Free energy of the Blume–Capel model on the bilayer honeycomb lattice with two types of bond

The infinite bilayer honeycomb lattice has sites A, B, C and D in each cell (x,y). With a bare letter meaning cell 0, the bonds of type 1 are the translates of A–B, A–C, A–C(−1,0), A–C(0,−1), B–D, B–D(−1,0) and B–D(0,−1); those of type 2 are the translates of C–D. Each site has a spin σ = +1, 0 or −1. The Boltzmann weight has a factor (5/6)^(σᵢσⱼ) for each bond of type 1, (1/3)^(σᵢσⱼ) for each bond of type 2 and 2^(σᵢ²) for each site. Z sums these weights on a box of N sites with free boundaries. Bound p = lim (ln Z)/N, which is −βf per site.

Bounds are rounded outwards (lower ones down, upper ones up). Gaps and percentages come from the printed numbers.

Give the states +, 0, − independent probabilities (11/21, 4/21, 2/7) on A; (2/7, 4/21, 11/21) on B; (3/17, 3/17, 11/17) on C; (11/17, 3/17, 3/17) on D. By Gibbs–Bogoliubov, p is at least any state's entropy plus its mean log weight, here 0.9532 − 0.1822 ln(5/6) − 0.0554 ln(1/3) + 0.8165 ln 2, so p ≥ 1.6132.

Order the sites by y, then x, then letter, and write the weight as a product of one factor W per site, which depends on that site and on a few earlier ones, its shield. Summing over the last site turns its W into a number R(shield), and so on backwards, so each site multiplies Z by between min R and max R. Moving a positive factor from some sites in one W to their translates in another leaves p unchanged, and can make R more even. Each site is numbered 0, and its shield 1, 2, … is the first k of its list, but always includes those before the semicolon, with which it interacts.
A: C(−1,0), C(0,−1); D(−1,0), D(0,−1), C(1,−1), D(1,−1), C(2,−1)
B: A, D(−1,0), D(0,−1); D(1,−1), C(1,−1), D(2,−1), C(−1,0)
C: A; B, C(1,−1), D(1,−1), C(−1,0), C(2,−1), D(−1,0)
D: C, B; D(1,−1), C(1,−1), D(−1,0), D(2,−1), C(−1,0)
Shield states are listed up to reversing all spins.

With nothing moved, only the sites that interact with site 0 matter.
A: W = (5/6)^(σ₀σ₁ + σ₀σ₂) · 2^(σ₀²), so R(++) = 25/18 + 1 + 72/25 = 2371/450, R(+0) = R(0+) = 5/3 + 1 + 12/5 = 76/15, R(+−) = R(00) = 2×2 + 1 = 5.
B: W = (5/6)^(σ₀σ₁ + σ₀σ₂ + σ₀σ₃) · 2^(σ₀²), so R(+++) = 1.157 + 1 + 3.456 = 5.613, R(++0) = R(+0+) = R(0++) = 1.389 + 1 + 2.880 = 5.269, R(+0−) = R(+−0) = R(0+−) = R(000) = 2×2.000 + 1 = 5.000, and otherwise R = 5.067.
C: W = (5/6)^(σ₀σ₁) · 2^(σ₀²), so R(+) = 5/3 + 1 + 12/5 = 76/15, R(0) = 2×2 + 1 = 5.
D: W = (5/6)^(σ₀σ₂) · (1/3)^(σ₀σ₁) · 2^(σ₀²), so R(++) = 5/9 + 1 + 36/5 = 394/45, R(+0) = 2/3 + 1 + 6 = 23/3, R(+−) = 4/5 + 1 + 5 = 34/5, R(0+) = 5/3 + 1 + 12/5 = 76/15, R(00) = 2×2 + 1 = 5.
Hence, rounding outwards, 5 × 5.000 × 5 × 5 ≤ e^(4p) ≤ 2371/450 × 5.614 × 76/15 × 394/45, and 1.609 ≤ p ≤ 1.795.

At k = 1, move factors from 1 of D to 0 of C.
A: W = (5/6)^(σ₀σ₁ + σ₀σ₂) · 2^(σ₀²), so R(++) = 25/18 + 1 + 72/25 = 2371/450, R(+0) = R(0+) = 5/3 + 1 + 12/5 = 76/15, R(+−) = R(00) = 2×2 + 1 = 5.
B: W = (5/6)^(σ₀σ₁ + σ₀σ₂ + σ₀σ₃) · 2^(σ₀²), so R(+++) = 1.157 + 1 + 3.456 = 5.613, R(++0) = R(+0+) = R(0++) = 1.389 + 1 + 2.880 = 5.269, R(+0−) = R(+−0) = R(0+−) = R(000) = 2×2.000 + 1 = 5.000, and otherwise R = 5.067.
C: W = (5/6)^(σ₀σ₁) · 2^(σ₀²) · (3/2)^(σ₀²), so R(+) = 5/2 + 1 + 18/5 = 71/10, R(0) = 2×3 + 1 = 7.
D: W = (5/6)^(σ₀σ₂) · (1/3)^(σ₀σ₁) · 2^(σ₀²) · (2/3)^(σ₁²), so R(++) = 10/27 + 2/3 + 24/5 = 788/135, R(+0) = 4/9 + 2/3 + 4 = 46/9, R(+−) = 8/15 + 2/3 + 10/3 = 68/15, R(0+) = 5/3 + 1 + 12/5 = 76/15, R(00) = 2×2 + 1 = 5.
Hence, rounding outwards, 5 × 5.000 × 7 × 68/15 ≤ e^(4p) ≤ 2371/450 × 5.614 × 71/10 × 788/135, and 1.669 ≤ p ≤ 1.778.

At k = 2, move factors from 1 of B to 0 of A; 2 of B to 0 of D; 3 of B to 0 of D; 1 of C to 0 of A; 1 of D to 0 of C; 1,2 of C to 1,0 of B and 1,2 of D to 0,2 of C.
A: W = (5/6)^(σ₀σ₁ + σ₀σ₂) · 2^(σ₀²) · (78/77)^(σ₀²) · (61/60)^(σ₀²), so R(++) = 1.430 + 1 + 2.966 = 5.396, R(+0) = R(0+) = 1.716 + 1 + 2.472 = 5.188, R(+−) = R(00) = 2×2.0597 + 1 ≈ 5.119.
B: W = (5/6)^(σ₀σ₁ + σ₀σ₂ + σ₀σ₃) · 2^(σ₀²) · (77/78)^(σ₁²) · (78/79)^(σ₂² + σ₃²) · (47/48)^(σ₀σ₁), so R(+++) = 1.091 + 0.962 + 3.397 = 5.450, R(++0) = R(+0+) = 5.167, R(++−) = R(+−+) = 4.892, R(+00) = 5.018, R(+0−) = R(+−0) = 4.874, R(+−−) = 2.262 + 0.962 + 1.638 = 4.862, R(0++) = 5.136, R(0+0) = R(00+) = 5.003, R(0+−) = 4.874, R(000) = 5.000.
C: W = (5/6)^(σ₀σ₁) · 2^(σ₀²) · (60/61)^(σ₁²) · (17/11)^(σ₀²) · (48/47)^(σ₁σ₂) · (9/8)^(σ₀σ₂), so R(++) = 2.9109 + 1.0045 + 3.3119 ≈ 7.227, R(+0) = 2.5335 + 0.9836 + 3.6483 ≈ 7.165, R(+−) = 2.205 + 0.963 + 4.019 = 7.187, R(0+) = 3.4773 + 1 + 2.7475 ≈ 7.225, R(00) = 2×3.091 + 1 = 7.182.
D: W = (5/6)^(σ₀σ₂) · (1/3)^(σ₀σ₁) · 2^(σ₀²) · (79/78)^(2σ₀²) · (11/17)^(σ₁²) · (8/9)^(σ₁σ₂), so R(++) = 0.328 + 0.575 + 4.248 = 5.151, R(+0) = 0.4425 + 0.6471 + 3.9825 ≈ 5.072, R(+−) = 0.597 + 0.728 + 3.734 = 5.059, R(0+) = 1.710 + 1 + 2.462 = 5.172, R(00) = 2×2.0516 + 1 ≈ 5.103.
Hence, rounding outwards, 5.119 × 4.861 × 7.165 × 5.058 ≤ e^(4p) ≤ 5.397 × 5.450 × 7.228 × 5.172, and 1.701 ≤ p ≤ 1.751.

Next, arbitrary moved factors are optimized for each side separately, the lower one by a local search. The upper bound is then the Markov entropy decomposition, which replaces the entropy per site by that of a site given its shield. Gaps are relative to Δ = p − 1.5607, the gain over uniformly random states, which is 0.159 at the midpoint of the best bounds.
k | shield states | p ≥ | p ≤ | gap/Δ | time
1 | 26 | 1.679 | 1.765 | 54% | 0.3 s
2 | 29 | 1.705 | 1.742 | 23% | 0.3 s
3 | 56 | 1.710 | 1.729 | 12% | 0.3 s
4 | 164 | 1.7180 | 1.7222 | 2.6% | 0.5 s
5 | 488 | 1.7192 | 1.7211 | 1.2% | 1 s
6 | 1,460 | 1.71977 | 1.72045 | 0.43% | 7 s
7 | 4,376 | 1.71989 | 1.72032 | 0.27% | 19 s

The Bethe approximation, 1.7182, lies 1.1% of Δ below the best lower bound. At k = 5, the upper bound is 1.795 with nothing moved, 1.7644 with one-site factors, 1.7212 with pairs and 1.7211 with triples, as with all factors.

The local distribution that attains the k = 7 upper bound has, uncertified, ⟨σᵢσⱼ⟩ = −0.147 on type 1, ⟨σᵢσⱼ⟩ = −0.610 on type 2 and ⟨σᵢ²⟩ = 0.838, against −0.104, −0.221 and 0.817 in the product state. With the weight 2^(σᵢ²) changed to w^(σᵢ²), the bounds on p are these.
w | product state ≥ | k = 5 ≥ | k = 5 ≤
5/4 | 1.252 | 1.3428 | 1.3442
3/2 | 1.386 | 1.4844 | 1.4860
5/3 | 1.467 | 1.5689 | 1.5706
2 | 1.613 | 1.7192 | 1.7211
5/2 | 1.800 | 1.9094 | 1.9115
3 | 1.958 | 2.0693 | 2.0716
5 | 2.421 | 2.5341 | 2.5367